Gap of a valence-bond solid of spins 3/2 and 1

An infinite chain repeats the sites A, B, C, D, E, of spins 3/2, 1, 3/2, 3/2, 3/2. H = Σhᵢ has P(5/2) on AB, P(5/2) on BC, P(2) + P(3) on CD, 2P(3) on DE and P(2) + 2P(3) on EA, where P(J) projects two neighbours on total spin J. Bound the bulk gap Δ.

All bounds are rounded outwards (lower ones down, upper ones up). The percentage width comes from the printed bounds, as does the percentage after “at least”, which is rounded down.

The ground state Ω has n = 1, 1, 2, 1, 2 spin-½ singlets on AB, BC, CD, DE, EA, which caps J at 3/2, 3/2, 1, 2, 1, and is unique by the AKLT argument. With x = Sᵢ·Sᵢ₊₁:
AB, BC: J = 1/2, 3/2, 5/2 has x = −5/2, −1, 3/2, so h = (2x + 5)(x + 1)/20
CD: J = 0, 1, 2, 3 has x = −15/4, −11/4, −3/4, 9/4, so h = −(4x + 15)(4x + 11)(x − 3)/360
DE: J = 0, 1, 2, 3 has x = −15/4, −11/4, −3/4, 9/4, so h = (4x + 15)(4x + 11)(4x + 3)/2880
EA: J = 0, 1, 2, 3 has x = −15/4, −11/4, −3/4, 9/4, so h = −(4x + 15)(4x + 11)(4x − 17)/1920

Upper bounds. The single mode ΣuᵢSᵢᶻΩ is orthogonal to Ω. Sᵢᶻ raises a bond's total spin J by at most 1, so the bond costs K|uᵢ − uᵢ₊₁|², with K the product of the top J's probability, the mean squared matrix element and the first penalty. Correlations are ⟨SᵢᶻSⱼᶻ⟩ = (Sᵢ+1)(Sⱼ+1)/3 times −n/(n+2) for each bond between.
bond | J: probability | squared element | K | −n/(n+2)
AB | 1/2: 4/9, 3/2: 5/9 | 3/2 → 5/2: 3/10 | 1/6 | −1/3
BC | 1/2: 4/9, 3/2: 5/9 | 3/2 → 5/2: 3/10 | 1/6 | −1/3
CD | 0: 3/8, 1: 5/8 | 1 → 2: 2/3 | 5/12 | −1/2
DE | 0: 1/6, 1: 5/12, 2: 5/12 | 2 → 3: 7/20 | 7/24 | −1/3
EA | 0: 3/8, 1: 5/8 | 1 → 2: 2/3 | 5/12 | −1/2
For uᵢ = (−1)ⁱ a cell has energy 35/6 and squared norm 5887/321, so Δ ≤ 535/1682. Multiplying uᵢ by 3, 5, 3, 2, 2 on A, B, C, D, E changes these to 281/6 and 49120/321, so Δ ≤ 0.307. Optimizing a plane wave that alters Ω's matrix-product tensors on 1, 2, 3, 4 sites (16, 60, 202, 646 parameters, 2 s) gives Δ ≤ 0.306, 0.2787, 0.2772, 0.2771 at a phase per cell of π. On 3 sites, waves with Sᶻ = 0, 1, 2 give 0.2772, 0.2772, 0.679.

On three sites the penalized spins of the two bonds overlap by 6j symbols. The lowest sectors of h₁ + h₂ with several states in which both bonds can be penalized:
sites | total spin | bond spins | overlaps | least nonzero level
ABC | 1 | 5/2 × 5/2 | [[1/10]] | 9/10
ABC | 2 | 5/2 × 5/2 | [[3/10]] | 7/10
ABC | 3 | 5/2 × 5/2 | [[3/5]] | 2/5
BCD | 1 | 5/2 × 2 | [[√5/10]] | 20E² − 40E + 19 = 0, E = (10 − √5)/10
BCD | 2 | 5/2 × 2,3 | [[√35/10,√2/10]] | (E − 1)(100E² − 200E + 63) = 0, E = (10 − √37)/10
BCD | 3 | 5/2 × 2,3 | [[2√5/5,√5/5]] | 1
CDE | 3/2 | 2,3 × 3 | [[√35/20], [1/20]] | (E − 1)(50E² − 150E + 91) = 0, E = (15 − √43)/10
CDE | 5/2 | 2,3 × 3 | [[√10/5], [1/5]] | (E − 1)(25E² − 75E + 28) = 0, E = (15 − √113)/10
CDE | 7/2 | 2,3 × 3 | [[√3/2], [1/2]] | 1
DEA | 3/2 | 3 × 2,3 | [[√35/20,1/20]] | 200E³ − 1000E² + 1563E − 728 = 0, E = 0.8471
DEA | 5/2 | 3 × 2,3 | [[√10/5,1/5]] | 25E³ − 125E² + 176E − 56 = 0, E = 0.4479
DEA | 7/2 | 3 × 2,3 | [[√3/2,1/2]] | 2E² − 10E + 11 = 0, E = (5 − √3)/2
EAB | 1 | 2 × 5/2 | [[√5/10]] | 20E² − 40E + 19 = 0, E = (10 − √5)/10
EAB | 2 | 2,3 × 5/2 | [[√35/10], [√2/10]] | 100E³ − 400E² + 461E − 126 = 0, E = 0.3958
EAB | 3 | 2,3 × 5/2 | [[2√5/5], [√5/5]] | 5E² − 20E + 19 = 0, E = (10 − √5)/5
Over all sectors, listed or not, the nonzero levels are at least 2/5 on ABC; 0.3917 on BCD; 0.4369 on CDE; 0.4479 on DEA; 0.3957 on EAB. As H² ≥ Σ(hᵢ + hᵢ₊₁)² − Σhᵢ², and h² is at most its largest weight times h, H² ≥ γH holds with γ, set by EA, equal to 0.4479 + 0.3957 − 2, which is not positive.

Lower bounds. Let εₘ be the least nonzero level of m consecutive terms with open ends. Terms more than 1 apart commute, so their products are ≥ 0, and ‖h‖ ≤ 2. Squaring the block and adding its translates, as Knabe did, then gives Δ ≥ (mεₘ − 2)/(m − 1), which no length below makes positive. Gosset and Mozgunov's weights j(m + 1 − j) on the terms give (28/27)(ε₆ − 3/14) at m = 6. More flexibly, a semidefinite program makes Σᵢⱼhᵢhⱼ/(m − |i − j|) − γΣhᵢ/m + Y⊗1 − 1⊗Y ≥ 0 on the block, where Y acts on the excited states of m − 1 terms, within each total spin. Over all translates Y cancels and only distant products are missing, so H² ≥ γH and Δ ≥ γ.
m | largest matrix | εₘ ≥ | its total spin and sites | Gosset–Mozgunov | unknowns in Y | γ | seconds
2 | 4 | 0.3917 | 2, BCD | none | 7 | fails (≈ −0.30) | 0.05
3 | 11 | 0.3641 | 5/2, BCDE | none | 70 | 0.197 | 0.2
4 | 30 | 0.3287 | 3, ABCDE | none | 687 | 0.2724 | 0.9
5 | 100 | 0.3190 | 2, BCDEAB | 0.0364 | 6995 | 0.2760 | 73
6 | 336 | 0.3069 | 3, DEABCDE | 0.0960 | – | not run | 1

What mattered at m = 4. Each version of that inequality is limited by a worst block state (uncertified), whose products at distance 0, 1, … add up to about the best γ, in units of its energy. With Y = 0 it has 12, 29, 46, 13% of its energy on successive terms, whereas Y forces equal shares, on average over where the block starts.
version | % of its energy in the leading parts of h | products by distance | γ
Y = 0 | CD(2): 44, BC(5/2): 29, DE(3): 13, AB(5/2): 12, the rest: 2 | 1.129, −1.114, 0.093, 0.001 | 0.108
no products beyond distance 1 | EA(2): 24, CD(2): 23, BC(5/2): 18, AB(5/2): 18, the rest: 17 | 1.1640, −1.1183 | 0.0456
full | CD(2): 23, EA(2): 23, BC(5/2): 21, AB(5/2): 21, the rest: 12 | 1.110, −0.935, 0.095, 0.002 | 0.2724

So 0.2760 ≤ Δ ≤ 0.2771, a width of 0.40% of the upper bound. The bound from the best explicit u above is too high by at least 10%.